Quantum bond vibrations in an acyclic C₁₂H₁₄ skeleton

In a Su–Schrieffer–Heeger model without Coulomb terms, 12 π electrons in all, each of spin ½, move on 12 carbon atoms, bonded along 1–2–3–4–5–6–7–8–9, 3–12, 5–10–11. The one-electron matrix h has −t on each of the 11 bonds, and each t is the coordinate of its own untruncated oscillator, with the potential (t − 1)²/κ and the quantum ω. In units of an unstrained bond's hopping, κ = 0.6 and ω = 0.1. Enclose the ground energy E, counted from the free oscillators' zero-point energy.

Bounds are rounded outwards (lower ones down, upper ones up), and both terms of a bond's energy are rounded so as to lower it. The tables' gaps come from the printed numbers.

At t = 1, det(x + h) = x¹² − 11x¹⁰ + 43x⁸ − 73x⁶ + 53x⁴ − 15x² + 1. The occupied Hückel levels are −2.128, −1.745, −1.450, −0.847, −0.715, −0.307, which give −14.384. A Lewis structure that doubles 1–2, 3–12, 4–5, 6–7, 8–9, 10–11, at t = 1.6, gives E ≤ −6·2.6 = −15.6.

At any geometry the electrons' energy is at least −tr|X|, with X = h − μ, and tr|X| ≤ tr(A + XA⁻¹X)/2 for every matrix A > 0. That is quadratic in the t's, so H lies above a set of softened harmonic oscillators. For μ = 0 and a diagonal A, each atom adds −A/2. A bond gains −ct², with c the mean of 1/A on its two atoms, and its ground energy is −c/(1 − κc) + (ω/2)(√(1 − κc) − 1).
A = 2, as in McClelland's bound, gives E ≥ −12·1 − 11(0.7143 + 0.0082) = −19.9475. Better, take A = 1.5 on the four atoms with one bond, 2 on the six atoms with two bonds and 2.4 on the two atoms with three bonds:
three bonds of type 1–2: c = 7/12, 1 − κc = 13/20, energy −0.8975 − 0.0097
one bond of type 1–3: c = 13/24, 1 − κc = 27/40, energy −0.8025 − 0.009
two bonds of type 2–2: c = 1/2, 1 − κc = 7/10, energy −0.7143 − 0.0082
five bonds of type 2–3: c = 11/24, 1 − κc = 29/40, energy −0.6322 − 0.0075
So E ≥ −(4·1.5 + 6·2 + 2·2.4)/2 − 3·0.9072 − 1·0.8115 − 2·0.7225 − 5·0.6397 = −19.5766.

From above, relaxing the bonds to t = 1 + κp, with p the bond order, moves the levels to −2.86, −2.39, −2.04, −1.34, −1.15, −0.58, at an elastic cost of 3.206. From the unrounded levels, that determinant gives E ≤ −17.524, and mixing in states with one phonon and one electron–hole pair gives E ≤ −17.549 (20 ms). The unrounded levels' HOMO–LUMO gap goes from 0.614 to 1.164. The tables give upper minus lower bound relative to the upper bound's gain over Hückel, here 3.165. The choice A = |X|, with μ at the Fermi level, makes the inequality exact at one geometry. At the relaxed one its diagonal is 1.47, 1.87, 2.18, 1.65, 2.09, 1.77, 1.77, 1.91, 1.41, 1.89, 1.44, 1.28. The first two rows are worked above, and each later bound is a separate certificate with a full matrix A.
A | E ≥ | gap
a number | −19.9475 | 76%
by number of bonds | −19.5766 | 64%
|X| with every t ≈ 1.39 | −18.148 | 19%
|X| at the relaxed geometry | −17.664 | 3.6%
optimized (6 ms) | −17.663 | 3.6%

At the relaxed geometry the comparison potential touches the true one and is convex, so for classical nuclei that geometry is the global minimum (to 10⁻⁶ in energy). The optimized A leaves frequencies of 0.61, 0.65, 0.67, 0.70, 0.73, 0.74, 0.80, 0.81, 0.84, 0.85, 0.86 times ω. Against the determinant it loses 0.139, 1.1% of that in the potential's minimum and 98.9% in zero-point energy, while the phonon admixture gains 0.025. Uncertified:
bonds | Hückel p | relaxed t | mean t in the lower bound
1–2 | 0.91 | 1.56 | 1.56
2–3 | 0.40 | 1.20 | 1.20
3–4, 5–6 | 0.47 | 1.24 | 1.25
3–12 | 0.78 | 1.51 | 1.50
4–5 | 0.70 | 1.47 | 1.45
5–10 | 0.43 | 1.22 | 1.22
6–7 | 0.78 | 1.50 | 1.49
7–8 | 0.49 | 1.24 | 1.25
8–9 | 0.87 | 1.55 | 1.54
10–11 | 0.90 | 1.56 | 1.55

one change | range of relaxed t | E ≥, relaxed A | E ≥, optimized A | E ≤ | gap
ω = 0.03 | as above | −17.566 | −17.566 | −17.531 | 1.1%
ω = 0.3 | as above | −17.944 | −17.931 | −17.594 | 10%
ω = 0.5 | as above | −18.223 | −18.189 | −17.634 | 17%
ω = 1 | as above | −18.922 | −18.800 | −17.714 | 33%
κ = 0.1 | 1.04 to 1.09 | −14.928 | −14.928 | −14.903 | 4.8%
κ = 0.2 | 1.08 to 1.18 | −15.473 | −15.472 | −15.426 | 4.4%
κ = 0.3 | 1.11 to 1.28 | −16.019 | −16.018 | −15.952 | 4.2%
κ = 1.2 | 1.34 to 2.15 | −21.002 | −21.000 | −20.823 | 2.7%
κ = 1.5 | 1.40 to 2.44 | −22.694 | −22.692 | −22.493 | 2.5%